A sum of squares for three coupled anharmonic coordinates

(a) A particle in three dimensions has H = −∇² + V with V = x²y²/2 + x²z² + y⁴/2 + z⁴ + x²/4 (ħ²/2m = 1). E₀ is its lowest energy. Enclose E₀ between a sum of squares and a Gaussian.
(b) As in (a), with V = x²y²/2 + x²z² + y⁴/2 + z⁴ + x²/2.
(c) As in (a), with V = x²y²/2 + x²z² + y⁴/2 + z⁴ + 2x².

Bounds are rounded outwards (lower ones down, upper ones up). Gaps and percentages come from the rounded numbers as printed.

(a) For any real vector field W, H = ΣAᵢ†Aᵢ + U with Aᵢ = ∂ᵢ + Wᵢ and U = V + div W − |W|². So E₀ ≥ min U.

W = (x/2, y/2, z/2) has div W = 3/2 and |W|² = x²/4 + y²/4 + z²/4, so
  U = x²y²/2 + x²z² + y⁴/2 + z⁴ − y²/4 − z²/4 + 3/2
    = (1/2)(y² − 1/4)² + (z² − 1/8)² + x²y²/2 + x²z² + 93/64
and E₀ ≥ 93/64 > 1.45.

W = (x/2, 2y/3, z) has div W = 13/6 and |W|² = x²/4 + 4y²/9 + z², so
  U = x²y²/2 + x²z² + y⁴/2 + z⁴ − 4y²/9 − z² + 13/6
    = (1/2)(y² − 4/9)² + (z² − 1/2)² + x²y²/2 + x²z² + 589/324
and E₀ ≥ 589/324 > 1.81.

Upper bound. Let ψ² be Gaussian with variances (α, β, δ) and mean 0, so that its kinetic energy is 1/(4α) + 1/(4β) + 1/(4δ). Here ⟨V⟩ = αβ/2 + αδ + 3β²/2 + 3δ² + α/4. With α = 3/5, β = 2/5 and δ = 3/10, E₀ ≤ (5/12 + 5/8 + 5/6) + (3/25 + 9/50 + 6/25 + 27/100 + 3/20) = 567/200 < 2.84.

So 1.81 ≤ E₀ ≤ 2.84, a gap of 37% of the zero-point energy. Numerically (uncertified) E₀ ≈ 2.789. On the same scale the lower bounds 1.45 and 1.81 miss it by 48% and 35%, and the upper by 1.8%.

(b) W = (2x/3, 2y/3, 2z/3) has div W = 2 and |W|² = 4x²/9 + 4y²/9 + 4z²/9, so
  U = x²y²/2 + x²z² + y⁴/2 + z⁴ + x²/18 − 4y²/9 − 4z²/9 + 2
    = (1/2)(y² − 4/9)² + (z² − 2/9)² + x²y²/2 + x²z² + x²/18 + 50/27
and E₀ ≥ 50/27 > 1.85.

W = (2x/3, 2y/3, z) has div W = 7/3 and |W|² = 4x²/9 + 4y²/9 + z², so
  U = x²y²/2 + x²z² + y⁴/2 + z⁴ + x²/18 − 4y²/9 − z² + 7/3
    = (1/2)(y² − 4/9)² + (z² − 1/2)² + x²y²/2 + x²z² + x²/18 + 643/324
and E₀ ≥ 643/324 > 1.98.

Upper bound. Here ⟨V⟩ = αβ/2 + αδ + 3β²/2 + 3δ² + α/2. With α = 1/2, β = 1/2 and δ = 1/3, E₀ ≤ (1/2 + 1/2 + 3/4) + (1/8 + 1/6 + 3/8 + 1/3 + 1/4) = 3.

So 1.98 ≤ E₀ ≤ 3.00, a gap of 35% of the zero-point energy. Numerically (uncertified) E₀ ≈ 2.923. On the same scale the lower bounds 1.85 and 1.98 miss it by 37% and 32%, and the upper by 2.6%.

(c) W = (x, y, z) has div W = 3 and |W|² = x² + y² + z², so
  U = x²y²/2 + x²z² + y⁴/2 + z⁴ + x² − y² − z² + 3
    = (1/2)(y² − 1)² + (z² − 1/2)² + x²y²/2 + x²z² + x² + 9/4
and E₀ ≥ 9/4 = 2.25.

W = (7x/5, 4y/5, z) has div W = 16/5 and |W|² = 49x²/25 + 16y²/25 + z², so
  U = x²y²/2 + x²z² + y⁴/2 + z⁴ + x²/25 − 16y²/25 − z² + 16/5
    = (1/2)(y² − 16/25)² + (z² − 1/2)² + x²y²/2 + x²z² + x²/25 + 6863/2500
and E₀ ≥ 6863/2500 > 2.74.

Upper bound. Here ⟨V⟩ = αβ/2 + αδ + 3β²/2 + 3δ² + 2α. With α = 1/3, β = 1/2 and δ = 1/3, E₀ ≤ (3/4 + 1/2 + 3/4) + (1/12 + 1/9 + 3/8 + 1/3 + 2/3) = 257/72 < 3.57.

So 2.74 ≤ E₀ ≤ 3.57, a gap of 24% of the zero-point energy. Numerically (uncertified) E₀ ≈ 3.502. On the same scale the lower bounds 2.25 and 2.74 miss it by 36% and 22%, and the upper by 1.9%.